Is there a complete gap above band 2 of a rectangular lattice with plane group p2mm?

An atom in the infinite continuum has H = −∇² + V with

V = −2 cos x cos y + 1.5 cos x cos 2y.

The coordinates are the phases bᵢ·r of the cell's reciprocal basis, so ∇² = ∂x² + 0.75∂y², with energies in units of ħ²b₁²/2m. Reciprocal vectors G = (h, j) have integer entries, and |G|² = h² + 0.75j². Bound Δ = min E₃(k) − max E₂(k), over the whole Brillouin zone of the primitive cell.

Bounds are rounded outwards (lower ones down, upper ones up), and squared distances are rounded up. Percentages and bounds on Δ come from the printed numbers, unless marked “before rounding” or “by slope”.

Term by term, V ≥ v = −(2×1 + 1.5×1) = −3.5. Treated as separate oscillators (uncertified), the wells give no gap above band 2, to the digits shown.

well at (in units of π) | per primitive cell | V | curvatures κ | quanta √(2κ) | lowest level
(1, 1) | 1 | −3.50 | 3.50, 6.00 | 2.65, 3.46 | −0.45
(0, 0.39) | 2 | −1.83 | 1.83, 4.00 | 1.91, 2.83 | 0.54

Symmetry and time reversal leave 1/4 of the zone, a quadrilateral with corners Γ = (0, 0), Y = (0, 1/2), X = (1/2, 0) and S = (1/2, 1/2), where |k|² ≤ 7/16. Plane waves up to a cutoff give upper bounds. On the rest H(k) ≥ d(G) = (|G| − |k|max)² − 3.5. If every d exceeds 0.5, subtracting Σ V|G⟩⟨G|V/(d − 0.5) over them (Schur) gives a lower matrix, whose levels below 0.5 are lower bounds at every k. Where a coarse search puts the edges, the two matrices give:

G² up to | waves | least d | E₂ at Γ | E₃ at S
3 | 11 | (√4 − 0.661)² − 3.5 ≈ −1.7 | ≤ −0.159, no lower bound | ≤ 0.489, no lower bound
6.75 | 23 | (√7 − 0.661)² − 3.5 ≈ 0.4 | ≤ −0.189, no lower bound | ≤ 0.306, no lower bound
13 | 51 | (√15.75 − 0.661)² − 3.5 ≈ 7.4 | [−0.22013, −0.21960] | [0.2477, 0.2502]
27 | 95 | (√27.75 − 0.661)² − 3.5 ≈ 17.7 | [−0.219855, −0.219853] | [0.248724, 0.248737]

With 95 waves, the symmetry points and corners show that Δ ≤ 0.249 + 0.22 = 0.469:

k | levels for V = 0 | lower bands, roughly | E₂ | E₃
Γ | 0, 3/4 (×2) | −0.90 | [−0.220, −0.219] | [0.328, 0.329]
Y | 3/16 (×2), 19/16 (×4) | −0.89 | [−0.255, −0.254] | [0.376, 0.377]
X | 1/4 (×2), 1 (×4) | −0.89 | [−0.252, −0.251] | [0.374, 0.375]
S | 7/16 (×4) | −0.88 | [−0.224, −0.223] | [0.248, 0.249]

In between, use that H(k) − |k|² is affine in k. Cut the domain into six cells and freeze the two lowest states of each centre. Their top Ritz value is at least E₂ and convex in k, so the corners prove E₂ ≤ −0.153:

corners | top Ritz value there
Γ, Y, (1/4, 1/4) | −0.153, −0.202, −0.209
Γ, (1/4, 0), (1/4, 1/4) | −0.179, −0.220, −0.210
(1/4, 0), X, (1/4, 1/4) | −0.223, −0.219, −0.204
(1/4, 1/4), Y, (1/4, 1/2) | −0.204, −0.226, −0.229
(1/4, 1/4), (1/4, 1/2), S | −0.211, −0.224, −0.184
(1/4, 1/4), X, S | −0.205, −0.202, −0.164

For E₃, cut the domain afresh, and in each cell add to the lower matrix a large multiple of the projector on the centre's two lowest states. That has rank two, so the least eigenvalue μ is still at most E₃. For any point c, μ − |k − c|² is concave in k, so its least value at the corners bounds the whole cell. With rounded entries this gives E₃ ≥ 0.221:

corners | μ there | c | squared distance to c | least difference
Γ, Y, (1/4, 1/4) | 0.271, 0.337, 0.319 | (0, 0.16) | 0.020, 0.087, 0.069 | 0.250
Γ, X, (1/4, 1/4) | 0.322, 0.369, 0.303 | (0.2, 0.07) | 0.044, 0.094, 0.027 | 0.275
(1/4, 1/4), Y, (1/4, 1/2) | 0.296, 0.371, 0.298 | (0.25, 0.37) | 0.011, 0.076, 0.013 | 0.285
(1/4, 1/4), (1/4, 1/2), S | 0.307, 0.295, 0.230 | (0.46, 0.46) | 0.078, 0.046, 0.003 | 0.227
(1/4, 1/4), X, (1/2, 1/4) | 0.305, 0.360, 0.301 | (0.38, 0.25) | 0.017, 0.062, 0.015 | 0.286
(1/4, 1/4), (1/2, 1/4), S | 0.318, 0.298, 0.222 | (0.48, 0.48) | 0.093, 0.041, 0.001 | 0.221

Conversely, E₂ ≥ −0.219855 at Γ and E₃ ≤ 0.248737 at S, so Δ ≤ 0.468592. The slack is the distance to that, as a share of its size. Now bisect the worst cell repeatedly, each half keeping its parent's bound if that is better. Here the corner values and distances aren't rounded. For comparison, the last column uses only that √(E + 3.5) has slope at most 1 in k, with at least as many cells.

cells | max E₂ ≤ | min E₃ ≥ | Δ ≥ | slack | time | Δ ≥, by slope
2 + 2 | −0.077 | 0.106 | 0.183 | 61% | 14 ms | −2.158
6 + 6 | −0.153 | 0.221 | 0.374 | 20% | 56 ms | −1.199
24 + 24 | −0.2144 | 0.2486 | 0.4630 | 1.2% | 0.2 s | −0.350
100 + 24 | −0.219853 | 0.248660 | 0.468513 | 0.017% | 0.5 s | 0.105

So 0.468513 ≤ Δ ≤ 0.468592, and the gap is complete. Before rounding, the cutoff's uncertainty in the two levels behind the upper bound makes up 17% of this interval. Discarding the cells whose bounds rule them out puts the maximum within 0.022 of Γ and the minimum within 0.016 of S, up to symmetry, so the gap is indirect.

The same proof at other depths gives:

V scaled by | max E₂ | min E₃ | Δ
0.25 | [0.568, 0.569] | [0.508, 0.509] | [−0.061, −0.059]
0.5 | [0.275, 0.276] | [0.486, 0.487] | [0.210, 0.212]
0.75 | [0.004, 0.005] | [0.393, 0.394] | [0.388, 0.390]
1 | [−0.219855, −0.219853] | [0.248660, 0.248737] | [0.468513, 0.468592]

The gap opens between 0.25 and 0.5 times this depth.